The magnetization curve of the spin-1 Heisenberg sawtooth chain

Each cell n ∈ ℤ has spins aₙ and bₙ of length 1 (ħ = 1), and

H = H₀ − h Sᶻ_total, with H₀ = Σₙ [aₙ·bₙ + bₙ·aₙ₊₁ + 2 aₙ·aₙ₊₁].

Bound M, the ground state's Sᶻ per cell, for h ≥ 0.

Bounds on energies, M and h are rounded outwards (lower ones down, upper ones up). Widths come from the printed bounds.

Let e(h) be the ground-state energy per cell. At h = 5, the translates of

K = 0.5 a₁·b₁ + 0.5 a₂·b₂ + 0.5 b₁·a₂ + 0.5 b₂·a₃ + a₁·a₂ + a₂·a₃ − 1.1 aᶻ₁ − 2.8 aᶻ₂ − 1.1 aᶻ₃ − 2.5 bᶻ₁ − 2.5 bᶻ₂

add up to H. The lowest sectors of K begin at −8.335 for total Sᶻ = 1 (45 states), −8.4382 for 2 (30), −8.434 for 3 (15) and −7.722 for 4 (5). So e(5) ≥ −8.439.

Below, L ≤ e comes in the same way from clusters of up to seven spins, with optimized weights. These are separate certificates, which are not printed, and L(5) = −8.316 improves on the bound from K. A matrix-product state with ⟨H₀⟩ ≤ ε and magnetization m (both rounded safely) gives e ≤ U = ε − hm, rounded up. Reversing all spins shows that M ≥ 0 for h > 0. A ground state at h is a trial state at h′, so (h′ − h)M ≤ U(h) − L(h′), and the best h′ on each side gives the last column. A cluster certificate proves M = 2 for h > 10.001.

h | ε | m | U | L | proved M
0 | −3.133 | 0 | −3.133 | −3.306 | within ±0.96
1 | −2.9974 | 0.9015 | −3.8989 | −4.084 | 0.59 to 1.08
2 | −2.8729 | 1 | −4.8729 | −5.061 | 0.78 to 1.13
3 | −2.8729 | 1 | −5.8729 | −6.058 | 0.89 to 1.23
4 | −2.3948 | 1.1375 | −6.9448 | −7.117 | 0.95 to 1.32
5 | −1.8755 | 1.2529 | −8.14 | −8.316 | 1.04 to 1.44
6 | −1.2095 | 1.3739 | −9.4529 | −9.578 | 1.16 to 1.55
7 | −0.3669 | 1.5034 | −10.8907 | −11.027 | 1.31 to 1.65
8 | 0.6106 | 1.6338 | −12.4598 | −12.539 | 1.44 to 1.78
9 | 1.6867 | 1.7603 | −14.156 | −14.25001 | 1.61 to 1.85
10 | 4.00001 | 2 | −15.99999 | −16.00001 | 1.74 to 2
11 | 4 | 2 | −18 | −18 | 2

The trial states stay at m ≈ 1 (1/2 of saturation) from h = 2 to 3, but with U − L up to 0.1881 there, M is held only loosely. The trial state at h = 2 has, averaged over n, ⟨aᶻₙ⟩ = 0.013, ⟨bᶻₙ⟩ = 0.987, ⟨aₙ·bₙ⟩ = −0.064, ⟨bₙ·aₙ₊₁⟩ = −0.064 and ⟨aₙ·aₙ₊₁⟩ = −1.373.

At h = 3, the rows 1 and 5 give (−4.084 + 5.8729)/2 ≤ M ≤ (−5.8729 + 8.316)/2. That interval depends on the cluster (a run of sites in the order a₁, b₁, a₂, …) as follows. The row a₁…a₃ beats the −8.439 of K on the same cluster, because K has simple weights in place of the optimal ones.

best of up to three clusters of each length, by the sum of both L | L(1) | L(5) | M(3) | width, as a part of saturation | time
a₁b₁a₂ | −5.00001 | −9.00001 | 0.43 to 1.57 | 57% | 0.05 s
a₁…b₂ | −5.00001 | −9.00001 | 0.43 to 1.57 | 57% | 0.09 s
a₁…a₃ | −4.157 | −8.434 | 0.85 to 1.29 | 22% | 0.2 s
a₁…b₃ | −4.157 | −8.434 | 0.85 to 1.29 | 22% | 0.6 s
first table (up to 7 spins) | −4.084 | −8.316 | 0.89 to 1.23 | 17% | 1 s

The rounded table can't prove an exactly flat plateau, but it limits how wide one can be. A state of magnetization M has ⟨H₀⟩ ≥ L + hM for every row of the first table. To be a ground state it must lie at or below every trial energy, which is possible only between the fields listed here for chosen values of M.

M | ⟨H₀⟩ ≥ | lowest h | highest h
0 | −3.306 | 0 | (−2.9974 + 3.306)/0.9015 ≤ 0.35
1 | −3.058 | (−3.058 + 3.133)/1 ≥ 0.07 | (−1.8755 + 3.058)/(1.2529 − 1) ≤ 4.68